Stability against breakup of charges (+2, −2, +3, −1, −2) of masses (1.5, 1.5, 1, 1, 1)

Five point charges move in continuous three-dimensional space, with H = Σ pᵢ²/2mᵢ + Σᵢ<ⱼ qᵢqⱼ/rᵢⱼ and ħ = 1. Particles 1 to 5 have charges +2, −2, +3, −1, −2 and masses 1.5, 1.5, 1, 1, 1. E is the bottom of the spectrum, at zero total momentum. Labels such as 12 name groups of particles. Is there a bound state, and by how much?

All bounds are rounded outwards (lower ones down, upper ones up), with T rounded up. Percentages come from the printed numbers and, except the first trial function's, are rounded down.

By the HVZ theorem the continuum starts at the lowest breakup into two fragments. A trial energy proves binding only against lower bounds on those. A fragment with no attraction counts as 0, and a pair with attraction −g/r and ν = 1/mᵢ + 1/mⱼ has −g²/(2ν). Triples are bounded below by a verified local energy (Barta) or by their pairs, and quadruples by a splitting into triples. Upper bounds come from Gaussians or from their own breakups. Rounded outwards:
12: g = 4, ν = 4/3, energy −6
14: g = 2, ν = 5/3, energy −1.2
15: g = 4, ν = 5/3, energy −4.8
23: g = 6, ν = 5/3, energy −10.8
34: g = 3, ν = 2, energy −2.25
35: g = 6, ν = 2, energy −9
123: [−10.8134, −10.8000], not shown to be below its pair 23
124: [−6.0109, −6.0000], not shown to be below its pair 12
125: [−6.0188, −6.0000], not shown to be below its pair 12
134: [−2.2539, −2.2500], not shown to be below its pair 34
135: [−9.0165, −9.0000], not shown to be below its pair 35
145: [−4.8066, −4.8000], not shown to be below its pair 15
234: [−11.2066, −11.1853], at least 3.5% below its pair 23
235: [−13.1604, −13.1120], at least 21% below its pair 23
345: [−9.4096, −9.3903], at least 4.3% below its pair 35
1234: [−12.1191, −12.0000]
1235: [−17.7691, −16.0417]
1245: [−6.1172, −6.0000]
1345: [−10.2777, −10.2000]
2345: [−13.2669, −13.1120]

The breakups are:
fragments | their charges | energy
1235 + 4 | +1, −1 | [−17.7691, −16.0417]
234 + 15 | 0, 0 | [−16.0066, −15.9853]
145 + 23 | −1, +1 | [−15.6066, −15.6000]
345 + 12 | 0, 0 | [−15.4096, −15.3903]
124 + 35 | −1, +1 | [−15.0109, −15.0000]
235 + 14 | −1, +1 | [−14.3604, −14.3120]
2345 + 1 | −2, +2 | [−13.2669, −13.1120]
1234 + 5 | +2, −2 | [−12.1191, −12.0000]
123 + 45 | +3, −3 | [−10.8134, −10.8000]
1345 + 2 | +2, −2 | [−10.2777, −10.2000]
135 + 24 | +3, −3 | [−9.0165, −9.0000]
125 + 34 | −2, +2 | [−8.2688, −8.2500]
1245 + 3 | −3, +3 | [−6.1172, −6.0000]
134 + 25 | +4, −4 | [−2.2539, −2.2500]
245 + 13 | −5, +5 | 0
The lowest is 1235 + 4. If the lowest breakup has oppositely charged fragments, their 1/r tail binds them. So it's enough to get below the breakups whose fragments aren't oppositely charged, which lie at or above −16.0066 (234 + 15). The fragments 1235 + 4 already do, so the system is bound whatever a trial function gives.

A first trial function is exp(−Σ aᵢⱼrᵢⱼ²), with a₁₂ = 0.017, a₁₄ = 0.0088, a₁₅ = 1.6, a₂₃ = 3.6, a₃₄ = 0.073, a₃₅ = 0.017 and the rest zero. Its kinetic energy is (3/2)Σaν ≈ (3/2)(0.017 × 4/3 + 0.0088 × 5/3 + 1.6 × 5/3 + 3.6 × 5/3 + 0.073 × 2 + 0.017 × 2) ≈ 13.33. Each ⟨1/r⟩ is √(8/(πΩ)), where Ω is the pair's resistance in a network of conductances aᵢⱼ: Ω₁₂ = 24.09, Ω₁₃ = 24.04, Ω₁₄ = 31.37, Ω₁₅ = 0.6211, Ω₂₃ = 0.2770, Ω₂₄ = 12.76, Ω₂₅ = 24.21, Ω₃₄ = 12.50, Ω₃₅ = 24.16, Ω₄₅ = 31.54. The potential energy is −4 × 0.3251 + 6 × 0.3255 − 2 × 0.2849 − 4 × 2.025 − 6 × 3.032 + 2 × 0.4467 + 4 × 0.3243 − 3 × 0.4514 − 6 × 0.3247 + 2 × 0.2841 ≈ −26.75. The total, about −13.42, is 24% short of −17.7691.

Sums of such Gaussians, with every aᵢⱼ locally optimized as a random search adds terms, under a growing cap on their widths, give in ball arithmetic the upper bounds U. Margins are relative, and rounded down.
Gaussians | U | margin below −17.7691 | below −16.0417 (no proof) | seconds
1 | −13.53 | −23.9% | −15.7% | 0.06
4 | −15.62 | −12.1% | −2.63% | 0.3
12 | −15.91 | −10.5% | −0.821% | 0.8
35 | −15.9785 | −10.1% | −0.394% | 1.8
100 | −15.9848 | −10.1% | −0.355% | 4.9
300 | −16.5198 | −7.04% | 2.98% | 29

The system is bound, as argued above. But U doesn't get below −17.7691, so no least binding energy is proved. A separate splitting of H into triples gives E ≥ −19.750, so the binding energy is at most 3.71.

In the last trial state (⟨1/r⟩ is rounded so as to raise the energy, and ⟨r⟩ is uncertified):
pairs | qᵢqⱼ | ⟨1/r⟩ | ⟨r⟩ | ⟨r⟩ of the pair alone
12 | −4 | 1.8190 | 0.871 | 0.500
13 | +6 | 1.2684 | 1.01 | –
14 | −2 | 0.85182 | 1.72 | 1.25
15 | −4 | 1.9358 | 0.777 | 0.625
23 | −6 | 2.9639 | 0.548 | 0.417
24 | +2 | 0.80496 | 1.72 | –
25 | +4 | 1.4545 | 0.923 | –
34 | −3 | 0.85516 | 1.71 | 1.00
35 | −6 | 2.0887 | 0.790 | 0.500
45 | +2 | 0.76366 | 1.78 | –
Its potential energy is thus V ≤ −33.038, and its kinetic energy is found to be T ≤ 3.1488/m₁ + 5.9147/m₂ + 6.3642/m₃ + 0.44914/m₄ + 3.6642/m₅. For other masses the same state, best dilated, gives E ≤ −V²/(4T). That proves binding if it's below each breakup whose fragments don't have opposite charges, since a 1/r tail binds any that do. For a fragment of three or more, lighter particles keep the lower bound, and ones f times as heavy at worst multiply it by f. For example:
change | T | E ≤ | those breakups ≥ | verdict
m₁ × 0.8 | 17.045 | −16.009 | −15.571 (15 + 234) | bound
m₁ × 1.25 | 16.101 | −16.947 | −16.424 (15 + 234) | bound
m₂ × 0.8 | 17.506 | −15.587 | −16.007 (15 + 234) | undecided
m₂ × 1.25 | 15.732 | −17.345 | −18.809 (15 + 234) | undecided
m₃ × 0.8 | 18.111 | −15.066 | −16.007 (15 + 234) | undecided
m₃ × 1.25 | 15.248 | −17.895 | −18.809 (15 + 234) | undecided
m₄ × 0.8 | 16.633 | −16.405 | −16.007 (15 + 234) | bound
m₄ × 1.25 | 16.431 | −16.607 | −18.809 (15 + 234) | undecided
m₅ × 0.8 | 17.436 | −15.650 | −15.410 (12 + 345) | bound
m₅ × 1.25 | 15.788 | −17.283 | −17.762 (12 + 345) | undecided